Valence bonds for a Heisenberg magnet on a graph of six sites and eight bonds

Site i has spin sᵢ and spin vector Sᵢ (ħ = 1). Enclose the lowest level E₀ of total spin 0, for
  (a) H = S₁·S₂ + S₁·S₃ + S₂·S₄ + S₃·S₄ + S₃·S₅ + S₃·S₆ + S₄·S₅ + S₄·S₆, with all spins 1/2
  (b) H = 4S₁·S₂ + 4S₁·S₃ + S₂·S₄ + 2S₃·S₄ + S₃·S₅ + 2S₃·S₆ + S₄·S₅ + 4S₄·S₆, with all spins 1/2
  (c) H = S₁·S₂ + 2S₁·S₃ + 2S₂·S₄ + 2S₃·S₄ + S₃·S₅ + S₃·S₆ + S₄·S₅ + S₄·S₆, with all spins 1/2
  (d) H = 3S₁·S₂ + 3S₁·S₃ + 3S₂·S₄ + 2S₃·S₄ + 3S₃·S₅ + 3S₃·S₆ + 3S₄·S₅ + 3S₄·S₆, with all spins 1/2

Bounds, including those on percentages, are rounded outwards (lower ones down, upper ones up). Percentages come from the rounded numbers as printed.

(a) Let (i j) be the singlet ↑ᵢ↓ⱼ − ↓ᵢ↑ⱼ. A basis is a = (1 2)(3 4)(5 6), b = (1 6)(2 3)(4 5), c = (1 2)(3 6)(4 5), d = (1 4)(2 3)(5 6), e = (1 6)(2 5)(3 4). The operator Tᵢⱼ = ½ − 2Sᵢ·Sⱼ is 1 minus the swap, and crossed bonds reduce by (1 3)(2 4) = (1 2)(3 4) + (1 4)(2 3). It turns a, b, c, d, e into
  T₁₂: 2a, −c, 2c, −a, −a
  T₁₃: a + d, b + c, b + c, a + d, −a − b − c − d
  T₂₄: a + d, b + e, −a − b − d − e, a + d, b + e
  T₃₄: 2a, −e, −a, −a, 2e
  T₃₅: a + c, b + e, a + c, −a − b − c − e, b + e
  T₃₆: −c, −c, 2c, a + b + c + d + e, a + b + c + d + e
  T₄₅: −c, 2b, 2c, −b, −b
  T₄₆: a + c, b + d, a + c, b + d, −a − b − c − d
Here H = 2 + K/2 with K = −T₁₂ − T₁₃ − T₂₄ − T₃₄ − T₃₅ − T₃₆ − T₄₅ − T₄₆, and
  Ka = −8a − 2d
  Kb = −6b + c − d − e
  Kc = −9c + d + e
  Kd = −4d
  Ke = 2a + c + d − 5e

The characteristic polynomial is x⁵ + 32x⁴ + 400x³ + 2440x² + 7264x + 8448 = (x + 4)(x + 6)(x + 8)(x² + 14x + 44). The lowest root is −7 − √5 ≈ −9.2361. Hence E₀ = −3/2 − √5/2 ≈ −2.6180. The best single pairing, (1 2)(3 6)(4 5), has −9/4, so resonance supplies about 14% of E₀.

(b) Here H = 19/4 + K/2 with K = −4T₁₂ − 4T₁₃ − T₂₄ − 2T₃₄ − T₃₅ − 2T₃₆ − T₄₅ − 4T₄₆, and
  Ka = −22a − 2c − 5d
  Kb = −12b + 2c − 4d
  Kc = −2a − 3b − 23c + d + e
  Kd = −4b − c − 11d − e
  Ke = 10a + 5b + 6c + 6d − 8e

The characteristic polynomial is x⁵ + 76x⁴ + 2204x³ + 30332x² + 197356x + 487016. At x = −24.65 − u, it is −(u⁵ + 47.25u⁴ + 786.625u³ + 5356.88…u² + 12333.91…u + 1.46…), which has no zero for u ≥ 0, and at x = −24.64 it has the other sign, about 121.33. So the lowest root lies between −24.65 and −24.64. Hence −7.575 ≤ E₀ ≤ −7.57. The best single pairing, (1 2)(3 5)(4 6), has −27/4, so resonance supplies between 10% and 11% of E₀.

(c) Here H = 11/4 + K/2 with K = −T₁₂ − 2T₁₃ − 2T₂₄ − 2T₃₄ − T₃₅ − T₃₆ − T₄₅ − T₄₆, and
  Ka = −12a − 4d
  Kb = −8b − d − e
  Kc = 2a − 10c + 2d + 2e
  Kd = −a − 6d
  Ke = 3a + 2c + 2d − 8e

The characteristic polynomial is x⁵ + 44x⁴ + 756x³ + 6336x² + 25904x + 41344 = (x + 8)(x² + 18x + 68)(x² + 18x + 76). The factor x² + 18x + 68 first vanishes at −9 − √13 ≈ −12.61 and x² + 18x + 76 first vanishes at −9 − √5 ≈ −11.24. The lowest root is −9 − √13 ≈ −12.6056. Hence E₀ = −7/4 − √13/2 ≈ −3.5528. The best single pairing, (1 3)(2 4)(5 6), has −3, so resonance supplies about 16% of E₀.

(d) Here H = 23/4 + K/2 with K = −3T₁₂ − 3T₁₃ − 3T₂₄ − 2T₃₄ − 3T₃₅ − 3T₃₆ − 3T₄₅ − 3T₄₆, and
  Ka = −22a − 6d
  Kb = −18b + 3c − 3d − 4e
  Kc = −a − 27c + 3d + 3e
  Kd = −a − 12d
  Ke = 6a + 3c + 3d − 13e

The characteristic polynomial is x⁵ + 92x⁴ + 3292x³ + 57228x² + 483300x + 1588248 = (x + 18)(x² + 34x + 258)(x² + 40x + 342). The factor x² + 40x + 342 first vanishes at −20 − √58 ≈ −27.62 and x² + 34x + 258 first vanishes at −17 − √31 ≈ −22.57. The lowest root is −20 − √58 ≈ −27.6158. Hence E₀ = −17/4 − √58/2 ≈ −8.0579. The best single pairing, (1 2)(3 6)(4 5), has −27/4, so resonance supplies about 16% of E₀.